Sums of squares for the gap of a qubit chain with a matrix-product ground state

On an infinite chain with the states |0⟩, |1⟩, Ω has amplitudes ⋯A(s₁)A(s₂)⋯, where
A(0) = [[2,3], [1,1]]
A(1) = [[1,2], [−1,−1]]
In H = Σhᵢ, each h projects 3 adjacent sites on the kernel of their density matrix in Ω. Bound the bulk gap Δ.

All bounds are rounded outwards (lower ones down, upper ones up). The percentage width comes from the printed bounds, as does the percentage after “at least”, which is rounded down.

The entries of A(s₁)A(s₂)A(s₃) give the 3-site states that occur in Ω:
(1,1): 23|000⟩ − 2|001⟩ − |010⟩ − 2|011⟩ + 13|100⟩ − |101⟩ − 2|110⟩ − |111⟩
(1,2): 30|000⟩ + 5|001⟩ − 2|010⟩ − 3|011⟩ + 17|100⟩ + 3|101⟩ − 3|110⟩ − 2|111⟩
(2,1): 10|000⟩ − |001⟩ + |010⟩ − |011⟩ − 10|100⟩ + |101⟩ − |110⟩ + |111⟩
(2,2): 13|000⟩ + 2|001⟩ + |010⟩ − |011⟩ − 13|100⟩ − 2|101⟩ − |110⟩ + |111⟩
They span 4 of 8 dimensions. Products of length 2 span all 2×2 matrices and 3 sites have exactly 4 zero-energy states. So on any longer stretch those differ only by their end indices, and Ω is the infinite chain's only one. The range of h, split into the parts P that it does not mix, is the orthogonal complement, spanned by these orthogonal vectors (squared norms in brackets):
P₁: φ₁ = |011⟩ − |110⟩ (2); φ₂ = 2|000⟩ + 11|011⟩ + 2|101⟩ + 11|110⟩ (250)
P₂: φ₃ = |010⟩ − |111⟩ (2); φ₄ = 2|001⟩ + 11|010⟩ + 2|100⟩ + 11|111⟩ (250)

The transfer map E(X) = ΣA(s)XA(s)ᵀ is [[5,8,8,13], [1,1,1,1], [1,1,1,1], [2,2,2,2]] on X₁₁,X₁₂,X₂₁,X₂₂. From (x + 2)x²(x − 11) = 0 its top eigenvalue is λ = 11, with left eigenvector L = [[11,14], [14,19]] and right R = [[7,1], [1,2]]. The next in modulus is −2, so the correlation length is 0.587.

Upper bound. Superpose, with phases zˣ = e^(ikx), the states in which site x has B in place of A, where B(0) = 0, B(1) = 4e₂₁ + 3e₂₂ in matrix units eᵢⱼ. A term of H feels only the copies with B under it, and each φ contributes:
φ | N = ⟨φ|BAA + zABA + z²AAB⟩ | tr(N†LNR)/‖φ‖²
φ₁ | (−19z+4z²)e₁₁ + (−15z+3z²)e₁₂ + (−7+12z+4z²)e₂₁ + (−8+20z+3z²)e₂₂ | 12665 − 1343 cos k − 9801 cos 2k
φ₂ | (275z+84z²)e₁₁ + (495z+63z²)e₁₂ + (69−110z+12z²)e₂₁ + (102−110z+9z²)e₂₂ | 3864289/125 + (889317/25) cos k + (1108809/125) cos 2k
φ₃ | 31ze₁₁ + 35ze₁₂ + (4+12z+4z²)e₂₁ + (3+20z+3z²)e₂₂ | 315373/2 + 58444 cos k + 2926 cos 2k
φ₄ | (385z+72z²)e₁₁ + (605z+54z²)e₁₂ + (30+110z−12z²)e₂₁ + (63+110z−9z²)e₂₂ | 42880409/250 + (1474902/25) cos k + (12168/5) cos 2k
The sum 372787 + 151670 cos k + 4429 cos 2k, over λ³tr(LR) = 190333, is the energy per site: 1.185 at k = π. Less their component −5/121 along Ω, copies 0,1,2,3 sites apart overlap by 1.86, 0.0404, 0.0154, −0.00279, and the Fourier sum of all overlaps is the squared norm per site, 1.815. So Δ ≤ 0.653. The single mode Σₓe^(ikx)(Oₓ − ⟨O⟩)Ω with O = |1⟩⟨0| and k = π gives 0.649. Optimizing B on 1, 2, 3, 4, 5, 6 sites (4, 8, 16, 32, 64, 128 parameters, 0.1 s) gives Δ ≤ 0.648001, 0.648001, 0.648001, 0.648001, 0.648001, 0.648001 at k = π.

A short certificate, checked exactly, is M = (1/2){h₁,h₂} + (1/2){h₂,h₃} + {h₁,h₃} + (11/125)h₁ + (22/125)h₂ + (11/125)h₃ ≥ 0, with h² = h. The anticommutators have total weight 1 at each distance up to 2, as in H², and farther terms commute and have products ≥ 0. So the translates of M add up to at most H² − (81/125)H, and Δ ≥ 81/125.

Lower bounds. Let εₘ be the least nonzero level of m consecutive terms with open ends. Terms more than 2 apart commute, so their products are ≥ 0, and ‖h‖ ≤ 1. Squaring the block and adding its translates, as Knabe did, then gives Δ ≥ (mεₘ − 2²)/(m − 2). Gosset and Mozgunov's weights j(m + 1 − j) on the terms give (225/196)(ε₈ − 8/15) at m = 8. More flexibly, a semidefinite program makes Σᵢⱼhᵢhⱼ/(m − |i − j|) − γΣhᵢ/m + Y⊗1 − 1⊗Y ≥ 0 on the block, where Y acts on the excited states of m − 1 terms, within each class of strings that they connect. Over all translates Y cancels and only distant products are missing, so H² ≥ γH and Δ ≥ γ.
m | largest matrix | εₘ ≥ | Knabe | Gosset–Mozgunov | unknowns in Y | γ | seconds
3 | 16 | 0.7510 | none | none | 42 | 0.647999 | 0.03
4 | 32 | 0.7152 | none | none | – | not run | <0.01
5 | 64 | 0.6951 | none | none | – | not run | <0.01
6 | 128 | 0.6828 | 0.0242 | none | – | not run | 0.03
7 | 256 | 0.6747 | 0.144 | 0.0355 | – | not run | 0.1
8 | 512 | 0.6692 | 0.2256 | 0.155 | – | not run | 0.5

What mattered at m = 3. Each version of that inequality is limited by a worst block state (uncertified), whose products at distance 0, 1, … add up to about the best γ, in units of its energy. With Y = 0 it has 25, 50, 25% of its energy on successive terms (averaged over degenerate states), whereas Y forces equal shares.
version | % of its energy in the leading parts of h | products by distance | γ
Y = 0 | P₂: 74, P₁: 26 | 1.000, −0.373, ≈0 | 0.626
full | P₂: 98, P₁: 2 | 1.000, −0.352, ≈0 | 0.647999
The best trial state puts 2, 98% of its energy in P₁, P₂.

So 81/125 ≤ Δ ≤ 0.648001, a width of under 0.001% of the upper bound. The level ε₈ exceeds Δ by at least 3.2%. A ring of 14 sites has gap 0.648 (uncertified).